Density-matrix bounds for H₂SiAsH as the Si–As bond stretches, (8e, 8o)

The model geometry is planar Cs, with these bond lengths in Å: Si–As 2.17; Si–H1 1.49; Si–H2 1.49; As–H3 1.53. Angles: H1–Si–As 122°, H2–Si–As 127°, H3–As–Si 89°. Dihedral: H1–Si–As–H3 180°. From there Si–As is set to r = 1.8, 2.17, 2.6, 3.1, 3.7, 4.3 and 5.4 Å, the pieces moving rigidly. At each point H is the Coulomb Hamiltonian of 8 electrons in the 8 natural orbitals of a ¹A′ CASSCF/cc-pVDZ solution, with 21 inner orbitals (16 a′, 5 a″) kept full. This finite model is defined by its integrals in double precision, and its lower bounds say nothing about the continuum.

Orbitals at 2.17 Å (Cs labels; main atomic weights):
1 (a′): σ(Si–H1); H1 1s 49%, Si 3p 26%
2 (a′): σ(As–H3); As 4p 58%, H3 1s 29%
3 (a′): σ(Si–As, As–H3); As 4p 46%, Si 3p 19%, H3 1s 19%
4 (a″): π(Si–As); As 4p 60%, Si 3p 39%
5 (a″): π*(Si–As); Si 3p 58%, As 4p 40%
6 (a′): σ*(Si–As); As 4p 43%, Si 3s 29%
7 (a′): σ*(As–H3); H3 1s 36%, As 4p 26%, H1 1s 13%
8 (a′): σ*(Si–As, Si–H1); Si 3p 45%, H1 1s 26%

E(r) is H's lowest singlet eigenvalue, in millihartree (mEh) from −2524.810 hartree. The correlation energy will mean its depth below the restricted Hartree–Fock solution of H that is reached from Φ, the closed-shell determinant of these orbitals with most weight in that state. How do the lower bounds hold up along this path, and do MP2 or coupled cluster fall below them?

Energy bounds are rounded outwards (lower ones down, upper ones up), and MP2, CCSD and CCSD(T) energies towards E. The bounds' gaps, and the percentages that follow, come from the printed numbers.

⟨H⟩ is linear in the one- and two-electron density matrices (the moments), so its minimum under conditions that every state obeys is a lower bound, here certified in interval arithmetic. The minimizing moments are called the optimum. With annihilators a, occupations n = a†a and their total N, ⟨B†B⟩ ≥ 0 for any linear combination B of monomials aa (D), a†a† (Q) or a†a (G). For aaa (T1) or a†aa (T2), the three-electron terms cancel in ⟨B†B + BB†⟩ ≥ 0. The moments are spin-invariant, and obey the sum rules ⟨X(N − 8)⟩ = ⟨XS_z⟩ = 0 for X = 1 or a†a.

Full CI gives the trial state Ψ (¹A′), which is numerically exact, so the gaps below are the lower bounds' own slack.
r | natural occupations | weight of Φ | correlation energy | E ≤
1.8 Å | 1.98 1.97 1.97 1.96 0.04 0.04 0.02 0.02 | 0.94 | 61.4 | 27.187
2.17 Å | 1.98 1.97 1.97 1.91 0.09 0.04 0.03 0.02 | 0.91 | 72.5 | −72.646
2.6 Å | 1.98 1.97 1.93 1.79 0.21 0.07 0.03 0.02 | 0.84 | 93.3 | −49.093
3.1 Å | 1.98 1.97 1.81 1.55 0.45 0.20 0.03 0.02 | 0.68 | 106 | −0.650
3.7 Å | 1.98 1.97 1.49 1.20 0.80 0.51 0.03 0.02 | 0.42 | 103 | 29.623
4.3 Å | 1.98 1.97 1.24 1.06 0.94 0.76 0.03 0.02 | 0.27 | 105 | 37.567
5.4 Å | 1.98 1.97 1.06 1.01 0.99 0.94 0.03 0.02 | 0.20 | 108 | 39.700

Lower bounds, with each gap as a share of the correlation energy:
r | DQ | DQG | DQG+T1 | DQG+T1+T2
1.8 Å | −157.3 (300%) | 17.11 (16%) | 24.54 (4.3%) | 27.035 (0.25%)
2.17 Å | −413 (469%) | −80.99 (12%) | −74.631 (2.7%) | −72.848 (0.28%)
2.6 Å | −779 (782%) | −58.81 (10%) | −51.81 (2.9%) | −49.562 (0.50%)
3.1 Å | −1052 (992%) | −10.60 (9.4%) | −3.56 (2.7%) | −1.412 (0.72%)
3.7 Å | −1282 (1273%) | 22.40 (7.0%) | 28.017 (1.6%) | 29.306 (0.31%)
4.3 Å | −1459 (1425%) | 33.29 (4.1%) | 36.867 (0.67%) | 37.497 (0.067%)
5.4 Å | −1705 (1615%) | 37.38 (2.1%) | 39.406 (0.27%) | 39.694 (0.0056%)
mean seconds | 0.1 | 0.2 | 0.6 | 4.4

Next is the DQG optimum, uncertified. An eigenvalue is the least value of a condition's mean square over B with coefficients of norm 1 (– if above −10⁻⁵).
r | DQG gap | largest difference from Ψ's occupations | T1 eigenvalue | T2 eigenvalue | gap closed by T1
1.8 Å | 10.077 | 0.010 | −0.010 | −0.013 | 74%
2.17 Å | 8.344 | 0.012 | −0.0086 | −0.012 | 76%
2.6 Å | 9.717 | 0.0098 | −0.011 | −0.020 | 72%
3.1 Å | 9.95 | 0.054 | −0.020 | −0.031 | 71%
3.7 Å | 7.223 | 0.049 | −0.037 | −0.056 | 78%
4.3 Å | 4.277 | 0.060 | −0.044 | −0.073 | 84%
5.4 Å | 2.32 | 0.036 | −0.046 | −0.076 | 87%

At 1.8 Å, where the DQG gap is largest in mEh, Ψ has the leading weights |22220000⟩ 0.943, |22022000⟩ 0.012, |22200200⟩ 0.0094 (digits are occupations of that point's natural orbitals, in order). The DQG optimum violates T2, for example on orbitals 2 [σ(Si–As, As–H3)], 3 [π(Si–As)], 5 [π*(Si–As)] and 6 [σ*(As–H3)]. Take B₁ = a†₅↓a₆↑a₃↑ and B₂ = a†₆↓a₆↑a₂↑ (braces are anticommutators).
rounded mean of | Ψ | DQG
{B₁†, B₁} = n₃↑(1−n₅↓)n₆↑ + (1−n₃↑)n₅↓(1−n₆↑) = n₅↓ − n₃↑n₅↓ + n₃↑n₆↑ − n₅↓n₆↑ | 0.0284 | 0.0200
{B₂†, B₂} = n₂↑n₆↑(1−n₆↓) + (1−n₂↑)(1−n₆↑)n₆↓ | 0.0023 | −0.0002
{B₁†, B₂} = −[n₆↑ + (1−n₆↑)]a†₃↑a†₆↓a₅↓a₂↑ = −a†₃↑a†₆↓a₅↓a₂↑ | −0.0031 | −0.0067
The last column's −0.0002 for B₂ is already impossible, and the cross term makes it worse. For B = B₁ + 2B₂, ⟨B†B + BB†⟩ = 0.0200 − 4×0.0002 − 4×0.0067 = −0.0076, against 0.0252 in Ψ. Alone, this 2×2 block gives E ≥ 17.20, closing 0.9% of the gap.

That optimum also violates T1, for example on orbitals 2 [σ(Si–As, As–H3)], 3 [π(Si–As)] and 5 [π*(Si–As)]. For B = a₅↑a₃↑a₂↑, {B†, B} = n₂↑n₃↑n₅↑ + (1−n₂↑)(1−n₃↑)(1−n₅↑) = 1 − n₂↑ − n₃↑ − n₅↑ + n₂↑n₃↑ + n₂↑n₅↑ + n₃↑n₅↑ has the mean 0.0016 in Ψ, but −0.0014 in that optimum. Alone, this inequality gives E ≥ 17.15, closing 0.4% of the gap.

At 2.17 Å, Ψ has the leading weights |22220000⟩ 0.914, |22202000⟩ 0.035, |22111100⟩ 0.0097. The DQG optimum violates T1, for example on orbitals 1 [σ(Si–H1)], 5 [π*(Si–As)], 7 [σ*(As–H3)] and 8 [σ*(Si–As, Si–H1)]. Take B₁ = a₈↑a₅↓a₁↑ and B₂ = a₇↑a₅↓a₁↑.
rounded mean of | Ψ | DQG
{B₁†, B₁} = n₁↑n₅↓n₈↑ + (1−n₁↑)(1−n₅↓)(1−n₈↑) = 1 − n₁↑ − n₅↓ − n₈↑ + n₁↑n₅↓ + n₁↑n₈↑ + n₅↓n₈↑ | 0.0065 | 0.0024
{B₂†, B₂} = n₁↑n₅↓n₇↑ + (1−n₁↑)(1−n₅↓)(1−n₇↑) | 0.0077 | 0.0019
{B₁†, B₂} = [n₁↑n₅↓ − (1−n₁↑)(1−n₅↓)]a†₈↑a₇↑ = −(1 − n₁↑ − n₅↓)a†₈↑a₇↑ | −0.0041 | −0.0040
In the last column the cross term's size exceeds the Cauchy–Schwarz limit √(0.0024×0.0019) = 0.0021. For B = B₁ + B₂, ⟨B†B + BB†⟩ = 0.0024 + 0.0019 − 2×0.0040 = −0.0037, against 0.0060 in Ψ. Alone, this 2×2 block gives E ≥ −80.96, closing 0.4% of the gap.

That optimum also violates T2, for example on orbitals 1 [σ(Si–H1)], 4 [π(Si–As)], 7 [σ*(As–H3)] and 8 [σ*(Si–As, Si–H1)]. Take B₁ = a†₄↓a₇↑a₁↑ and B₂ = a†₄↓a₈↑a₁↑.
rounded mean of | Ψ | DQG
{B₁†, B₁} = n₁↑(1−n₄↓)n₇↑ + (1−n₁↑)n₄↓(1−n₇↑) = n₄↓ − n₁↑n₄↓ + n₁↑n₇↑ − n₄↓n₇↑ | 0.0074 | 0.0048
{B₂†, B₂} = n₁↑(1−n₄↓)n₈↑ + (1−n₁↑)n₄↓(1−n₈↑) | 0.0063 | 0.0043
{B₁†, B₂} = [n₁↑(1−n₄↓) − (1−n₁↑)n₄↓]a†₇↑a₈↑ = (n₁↑ − n₄↓)a†₇↑a₈↑ | −0.0041 | −0.0060
In the last column the cross term's size exceeds the Cauchy–Schwarz limit √(0.0048×0.0043) = 0.0045. For B = B₁ + B₂, ⟨B†B + BB†⟩ = 0.0048 + 0.0043 − 2×0.0060 = −0.0029, against 0.0055 in Ψ. Alone, this 2×2 block gains next to nothing.

At 5.4 Å, Ψ has the leading weights |22111100⟩ 0.241, |22220000⟩ 0.199, |22202000⟩ 0.193. The DQG optimum violates T1, for example on orbitals 3 [σ(Si–As)], 4 [π(Si–As)], 5 [π*(Si–As)] and 6 [σ*(Si–As)]. Take B₁ = a₅↑a₃↓a₃↑ and B₂ = a₆↑a₄↓a₃↑.
rounded mean of | Ψ | DQG
{B₁†, B₁} = n₃↑n₃↓n₅↑ + (1−n₃↑)(1−n₃↓)(1−n₅↑) = 1 − n₃↑ − n₃↓ − n₅↑ + n₃↑n₃↓ + n₃↑n₅↑ + n₃↓n₅↑ | 0.374 | 0.478
{B₂†, B₂} = n₃↑n₄↓n₆↑ + (1−n₃↑)(1−n₄↓)(1−n₆↑) | 0.166 | 0.049
{B₁†, B₂} = [n₃↑ + (1−n₃↑)]a†₃↓a†₅↑a₆↑a₄↓ = a†₃↓a†₅↑a₆↑a₄↓ | 0.248 | 0.196
In the last column the cross term's size exceeds the Cauchy–Schwarz limit √(0.478×0.049) = 0.153. For B = B₁ − 2B₂, ⟨B†B + BB†⟩ = 0.478 + 4×0.049 − 4×0.196 = −0.110, against 0.046 in Ψ. Alone, this 2×2 block gains next to nothing.

MP2, CCSD (iterated from the CISD amplitudes) and CCSD(T) are floating-point values for the same H, on the restricted Hartree–Fock solution that Φ relaxes to. A value below a lower bound is marked with the first rung that shows it. A – means that the method was not run, the reference being too poor, or did not converge. Unmarked values lie above E.
r | HOMO–LUMO gap (hartree) | MP2 | CCSD | CCSD(T)
1.8 Å | 0.54 | 44.9 | 27.57 | 27.334
2.17 Å | 0.39 | −49.7 | −72.15 | −72.38
2.6 Å | 0.29 | −16.3 | −46.8 | −48.41
3.1 Å | 0.25 | 67.6 | 10.7 | −3.3 < DQG+T1+T2
3.7 Å | 0.27 | 107.0 | 39.6 | 30.11
4.3 Å | 0.28 | 117.4 | – | –
5.4 Å | 0.28 | 122.3 | 84.7 | 84.7
CCSD(T) is below this H's exact energy at 3.1 Å, by at least −1.412 − (−3.3) = 1.888 mEh (1.8% of the correlation energy).

One point's lower bound and another's upper bound enclose E(5.4 Å) − E(2.17 Å), which the trial energies put at 112.346.
conditions | at least | at most | width over that
DQG | 37.38 − (−72.646) = 110.026 | 39.700 − (−80.99) = 120.69 | 9.5%
DQG+T1 | 39.406 − (−72.646) = 112.052 | 39.700 − (−74.631) = 114.331 | 2.0%
DQG+T1+T2 | 39.694 − (−72.646) = 112.34 | 39.700 − (−72.848) = 112.548 | 0.19%
DQG proves that 2.17 Å is the lowest of these points in this orbital space, whereas DQ cannot rule out 1.8 Å, 2.6 Å, 3.1 Å, 3.7 Å, 4.3 Å or 5.4 Å.